Temple and Schur bounds for Ni₄Cu as a four-armed star

Site 1 is Cu²⁺ (s = 1/2); sites 2, 3, 4, 5 are Ni²⁺ (s = 1). H = Σ J Sᵢ·Sⱼ over 4 bonds (model values, cm⁻¹):
J = 40 on 1–2, 1–3
J = 36 on 1–4
J = 35 on 1–5
Bound E(S), the lowest energy of total spin S, and find the ground state's spin.

Bounds are rounded outwards (lower ones down, upper ones up), and the squared elements w and the terms of Schur's sum are rounded up. Errors and differences come from the printed numbers.

With S(…) summing spins, H is H₀ = 36 S₁·S(2,3,4,5) plus V = 4 S₁·S₂ + 4 S₁·S₃ − S₁·S₅. If S(2,5), S(2,4,5) and S(2,3,4,5) have spins a, b and c, H₀ has Kambe's levels ε = −18 c(c+1) + 18 S(S+1) − 13.5. Piece by piece,
  4 S₁·S(2,3) ≥ −4×(1/2)×(2 + 1) = −6
  −S₁·S₅ ≥ −(1/2)×1 = −0.5
So V ≥ −6 − 0.5 = −6.5.

By Weyl, a sector's nth level is at least its nth ε − 6.5; ρ is this bound for n = 2. Its first Kambe state has ⟨H⟩ = η ≥ E, where each bond of V adds J × projection factors × the dot product of the groups it joins. V's squared elements w to other states follow from 6j symbols, and only nonzero ones are listed. Temple gives E ≥ η − Σw/(ρ − η) if η < ρ. The Schur complement gives E ≥ L if L < ρ and Σ w/(ε − 6.5 − L) ≤ η − L.

S = 7/2, 4 multiplets: (a, b, c) = (2, 3, 4) at ε = −90, (1, 2, 3) at 54, (2, 2, 3) at 54, (2, 3, 3) at 54.
  η = −90 + 4×(1/4)×(−5/2) + 4×(1/4)×(−5/2) − 1×(1/4)×(−5/2) = −94.375, and ρ = 47.5.
  To (1, 2, 3) at 54: w = (4 + 1)²×9/32 < 7.032
  To (2, 2, 3) at 54: w = (4 − 1)²×3/32 < 0.8438
  To (2, 3, 3) at 54: w = (4 − 3×4 − 1)²×3/64 < 3.797
  Temple: E ≥ −94.375 − 11.6728/141.875 ≥ −94.4573.
  Schur: L = −94.4573 works, as 7.032/141.9573 + 0.8438/141.9573 + 3.797/141.9573 ≤ 0.04954 + 0.00595 + 0.02675 = 0.08224 ≤ 0.0823.

S = 5/2, 9 multiplets: (a, b, c) = (1, 2, 3) at ε = −72, (2, 2, 3) at −72, (2, 3, 3) at −72, (0, 1, 2) at 36, …
  η = −72 + 4×(1/6)×(−2) + 4×(1/3)×(−2) − 1×(1/6)×(−2) = −227/3, between −75.66667 and −75.66666. The lowest ε is degenerate, so Weyl's E ≥ −78.5 stands.

Diagonalization certifies −94.45222 ≤ E(7/2) ≤ −94.45221. Errors from that upper end, relative to η − E ≈ −94.375 + 94.45221 = 0.07721, with Schur and Ritz keeping the lowest Kambe states exactly:
  Weyl: ≥ −96.5 (2652%)
  Temple: ≥ −94.4573 (6.6%)
  1 state: ≥ −94.4573 (6.6%), ≤ −94.375 (100%)
Second-order perturbation theory, −94.375 − 7.032/144 − 0.8438/144 − 3.797/144 ≈ −94.4561, is too low by 5.0% of η − E.

For other spins Weyl gives E(3/2) ≥ −60.5 from (0, 1, 2), E(1/2) ≥ −42.5 from (1, 0, 1), E(9/2) ≥ 65.5 from (2, 3, 4). So S = 7/2 is lowest, by between −78.5 + 94.45221 = 15.95221 and −75.66666 + 94.45222 = 18.78556 cm⁻¹.